Free energy of the spin-½ Heisenberg model on the star (3.12.12) lattice with two types of bond at T = 2

The infinite star (3.12.12) lattice has sites A to F in each cell (x,y). With a bare letter meaning cell 0, the bonds of type 1 are the translates of A–B, A–C, B–C, D–E, D–F and E–F; those of type 2 are the translates of A–F(0,−1), B–E(−1,0) and C–D. Each site has Pauli matrices σ = (X, Y, Z), and H is the sum of σᵢ·σⱼ over bonds of type 1 and −(1/2) σᵢ·σⱼ over bonds of type 2. Bound f = −T ln tr e^(−H/T) per site.

Bounds are rounded outwards (lower ones down, upper ones up). Gaps and their scale Δ come from the printed numbers, and Δ is rounded up.

Cover the lattice with copies of a tile of N sites. The product of their Gibbs states gives Nf ≤ −T ln tr e^(−H_tile/T) + ⟨cut bonds⟩ (Gibbs–Bogoliubov). For a lower bound, put bonds related by H's symmetries in one class, and divide each coupling in the tile by the share of its class that the tiles keep. H is then the mean of that tiling's symmetric images, and as f is concave in H, Nf is at least the scaled tile's free energy.

The tile 1 = A, 2 = B, 3 = C, 4 = D, 5 = E, 6 = F has these levels.
total spin 0: −13/2 (×2), (1 − 2√41)/2, −9/2, (1 + 2√41)/2
total spin 1: the characteristic polynomial has the factor 8E³ − 4E² − 330E − 35, and the levels are −13/2, −6.122, (−5 − 4√3)/2 (×2), −1/2, −0.106, (−5 + 4√3)/2 (×2), 6.728
total spin 2: −1/2 (×3), (7 − 4√2)/2, (7 + 4√2)/2
total spin 3: 11/2
With them unrounded, the trace is 5e^(13/4) + 3e^(3.06) + 6e^(2.98) + e^(2.95) + e^(9/4) + … ≈ 374.3, and the cut bonds average zero, so f ≤ −1.9750. Scaling 3–4 by 3 makes the trace 5e^(15/4) + 3e^(3.32) + 6e^(3.20) + e^(3.02) + 19e^(3/4) + … ≈ 512.7, so f ≥ −2.0799.

These are the bounds from the tiles found to keep the most squared coupling, with times that leave out that search.
N | bonds kept | f ≥ | f ≤ | time
6 | 7 of 9 | −2.0799 | −1.9750 | 0.02 s
12 | 15 of 18 | −2.0519 | −1.9842 | 3 s

Now order the sites by y, then x, then letter. Give each a shield, a few earlier sites, and let h be its bonds to earlier sites. By strong subadditivity, f is at least the mean over sites of ⟨h⟩ − T[S(site and shield) − S(shield)]. Each term alone is at least −T ln λmax(R), where R is e^(−h/T) traced over the site.
A has the earlier neighbour F(0,−1), and R = 2.162. Its shield then grows by E(−1,0), F(1,−1), F(−1,0), F(2,−1).
B has the earlier neighbours A, E(−1,0), and R has eigenvalues 3.041 (×3), 4.316. Its shield then grows by F(1,−1), F(−1,0), F(2,−1).
C has the earlier neighbours B, A, and R has eigenvalues 2.000, 5.417 (×3). Its shield then grows by F(1,−1), F(−1,0), F(2,−1).
D has the earlier neighbour C, and R = 2.162. Its shield then grows by F(1,−1), F(−1,0), F(2,−1), F(−2,0).
E has the earlier neighbour D, and R = 3.151. Its shield then grows by F(1,−1), F(2,−1), F(−1,0), F(3,−1).
F has the earlier neighbours E, D, and R has eigenvalues 2.000, 5.417 (×3). Its shield then grows by F(−1,0), F(2,−1), F(−2,0).
So −(1/3) ln(2.162 × 4.316 × 5.417 × 2.162 × 3.151 × 5.417) gives f ≥ −2.52. The Markov entropy decomposition instead minimizes that mean over density matrices that agree wherever their images under H's symmetries overlap, with shields grown to k sites. Its gap to the best tiling's f ≤ −1.9842 is given relative to Δ = 0.646, the most that the best lower bound lets f lie below −T ln 2.
k | unknown averages | f ≥ | gap/Δ | time
1 | 3 | −2.0450 | 9.4% | 0.3 s
2 | 6 | −2.0334 | 7.6% | 0.2 s
3 | 38 | −2.0334 | 7.6% | 0.6 s
4 | 122 | −2.0319 | 7.4% | 1 s
5 | 513 | −2.0319 | 7.4% | 6 s

These are some uncertified averages in the density matrices that attain those bounds, with a dash where none of them holds the sites.
average | k = 1 | k = 2 | k = 5
⟨XX⟩ on A, B | −0.302 | −0.301 | −0.301
⟨XX⟩ on A, F(0,−1) | 0.203 | 0.185 | 0.181
⟨ZZ⟩ on A, E(−1,0) | −0.484 | −0.058 | −0.054
⟨ZZ⟩ on F(0,−1), E(−1,0) | – | −0.013 | −0.011
⟨ZZ⟩ on D, F(1,−1) | – | 0.007 | 0.003
⟨ZZ⟩ on C, F(1,−1) | – | 0.021 | 0.001

For comparison, the high-temperature series −T ln 2 − (27/16)T⁻¹ + (1/16)T⁻² + (353/128)T⁻³ is no bound. It is set beside the bounds on f here.
T | k = 4 ≥ | tiles ≤ | series
8 | −5.751 | −5.739 | −5.750
4 | −3.160 | −3.135 | −3.147
2 | −2.032 | −1.984 | −1.870
1 | −1.586 | −1.499 | 0.440
1/2 | −1.403 | −1.279 | 18.591